Temple's bound for HeH₈⁹⁺ as a capped square prism

Nuclei 1–4 (charge 1) are at height z = 0.8, 1.4 from the z axis, at azimuths 0°, 90°, 180° and 270°; nuclei 5–8 (charge 1) are at height z = −0.8, 1.4 from the z axis, at azimuths 0°, 90°, 180° and 270°; nucleus 9 (charge 2) is at (0,0,3.2). They are held fixed. An electron in ℝ³, at distances r₁, …, r₉ from them, has H = −½Δ − 1/r₁ − … − 1/r₈ − 2/r₉ in atomic units. We enclose its ground energy E from a trial function's mean ⟨H⟩ and variance σ².

Bounds are rounded outwards (lower ones down, upper ones up), and gaps come from the printed numbers. Each basis's ⟨H⟩ and Eckart's numerator are rounded up, and ρ and Eckart's denominator down.

The point group C₄v makes the sites within {1–4} and {5–8} equivalent. The distances, which the sums use unrounded, are
site | to 1–4 | to 5–8 | to 9 | others' charge/distance, summed | ⟨H⟩ in its 1s orbital
1 | 1.98 (×2), 2.8 | 1.6, 2.55 (×2), 3.22 | 2.78 | 3.81 | −4.15
5 | 1.6, 2.55 (×2), 3.22 | 1.98 (×2), 2.8 | 4.24 | 3.56 | −3.91
9 | 2.78 (×4) | 4.24 (×4) | – | 2.38 | −4.38

The ground state has no node, so the group leaves it unchanged, and all trial functions below are invariant too. If ρ is at most the next level of that symmetry, then ⟨(H−E)(H−ρ)⟩ ≥ 0, so E ≥ ⟨H⟩ − σ²/(ρ − ⟨H⟩) once ⟨H⟩ < ρ. Birman–Schwinger with N Sturmian shells on each of the 9 sites and a bounded tail certifies these floors under the first three such levels:
N | lowest | second | third | time
2 | −10.9 | −8.07 | −7.99 | 20 ms
4 | −6.49 | −5.08 | −4.46 | 20 ms
6 | −5.14 | −4.89 | −4.10 | 40 ms
8 | −4.90 | −4.69 | −4.04 | 80 ms
12 | −4.89 | −4.51 | −4.00 | 0.8 s
14 | −4.883 | −4.486 | −3.990 | 2.0 s
So take ρ = −4.49.

As a first trial function u, add up
10e^(−0.6rᵢ²) + 5e^(−4rᵢ²) for i = 1–4;
5e^(−0.6rᵢ²) + 3e^(−4rᵢ²) for i = 5–8;
5e^(−0.6r₉²) + 8e^(−4r₉²).
With T = −½Δ and V = T − H, normalized u has ⟨T⟩ = 0.503, ⟨V⟩ = 5.212, ‖Tu‖² = 1.049, 2⟨Tu,Vu⟩ = 6.986 and ⟨V²⟩ = 28.839. So ⟨H⟩ is in [−4.710, −4.709] and σ² = ‖Hu‖² − ⟨H⟩² ≈ 1.049 − 6.986 + 28.839 − 22.180, from unrounded integrals, is at most 0.723, which gives E ≥ −4.710 − 0.723/0.219 ≥ −8.02.

Now give each site Gaussians with exponents 0.03×2.5ʲ, j = 0–31 for s, 1–10 for p, 1–6 for d and 2–4 for f, and keep their combinations of that symmetry; the interval integrals take 18 s. Temple uses the Ritz vector, and Lehmann's bound is Temple's maximized over the basis, which grows in j or in angular momentum, whichever gives the smaller σ². The split is the percentage of σ² within 0.1 of a site, from 0.1 to 1, and beyond 1 (uncertified).
basis | size | ⟨H⟩ | σ² ≤ | split | Temple | Lehmann | its gap/(−E)
s, j≤3 | 12 | −4.687 | 0.859 | 24/46/30 | −9.05 | −8.92 | 87%
sp, j≤3 | 27 | −4.823 | 0.498 | 35/52/13 | −6.32 | −6.26 | 29%
sp, j≤6 | 51 | −4.867 | 0.345 | 76/15/9 | −5.79 | −5.57 | 14%
sp, j≤10 | 83 | −4.869 | 0.108 | 61/11/28 | −5.16 | −5.10 | 4.7%
sp, j≤15 | 98 | −4.869 | 0.0494 | 16/24/60 | −5.00 | −4.98 | 2.3%
spd, j≤15 | 140 | −4.8795 | 0.00793 | 83/5/12 | −4.900 | −4.896 | 0.34%
spd, j≤20 | 155 | −4.87955 | 0.00206 | 34/18/48 | −4.8849 | −4.8841 | 0.093%
spdf, j≤20 | 182 | −4.87974 | 0.000709 | 94/3/3 | −4.8816 | −4.8814 | 0.034%
spdf, j≤25 | 197 | −4.879743 | 0.000115 | 62/17/21 | −4.88004 | −4.88002 | 0.0057%
spdf, j≤31 | 215 | −4.879743 | 5.17×10⁻⁵ | 16/37/47 | −4.87988 | −4.87986 | 0.0024%
In the last row Temple's bound is 5.17×10⁻⁵/0.390 ≈ 0.00013 under ⟨H⟩, and beats the Sturmian floor −4.883.

Raising the top exponent from 2.7×10⁶ to 2.7×10⁸ divides σ² by 6.2 and lifts Temple's bound by 0.0016, while the unrounded ⟨H⟩ moves by less than 10⁻⁹. A missing cusp costs variance in proportion to (charge × ψ)² at the site. The best ψ has |ψ| = 0.26 at {1–4}, |ψ| = 0.18 at {5–8} and |ψ| = 0.22 at {9}, which, counting every site, predicts shares of 45%, 22% and 33% (rounded to total 100%); within 0.1 of the sites, the row spdf, j≤20 has 46%, 21% and 33%.

Leaving out some of the 215 functions moves the two unrounded bounds as follows:
left out | ⟨H⟩ rises by | Lehmann falls by
j>10 | 8.2×10⁻⁶ | 0.11
exponents up to 0.075 | 7.5×10⁻⁷ | 1.3×10⁻⁵
p | 0.0024 | 0.053
d | 0.0048 | 0.048
f | 0.00019 | 0.0025
those on {1–4} | 0.027 | 0.56
those on {5–8} | 0.011 | 0.092
those on {9} | 0.0051 | 0.0025

The second level's floor from N = 6, −4.89, is under E itself and can't serve as ρ. With ρ = −4.69 from N = 8, Temple's last gap would be 0.00027 in place of 0.00013. Lehmann's method with two levels under ρ = −3.99 gives E ≥ −4.87980. Its floor for the second level of this symmetry, with the second Ritz value, puts that level in [−4.44515, −4.44487], which is [0.43459, 0.43493] above E. By Eckart's inequality, at most (⟨H⟩ − E)/(ρ − E) ≤ 5.7×10⁻⁵/0.389 ≤ 0.00015 of the last Ritz vector's squared norm lies outside the true state. Altogether −4.8798 ≤ E ≤ −4.879743.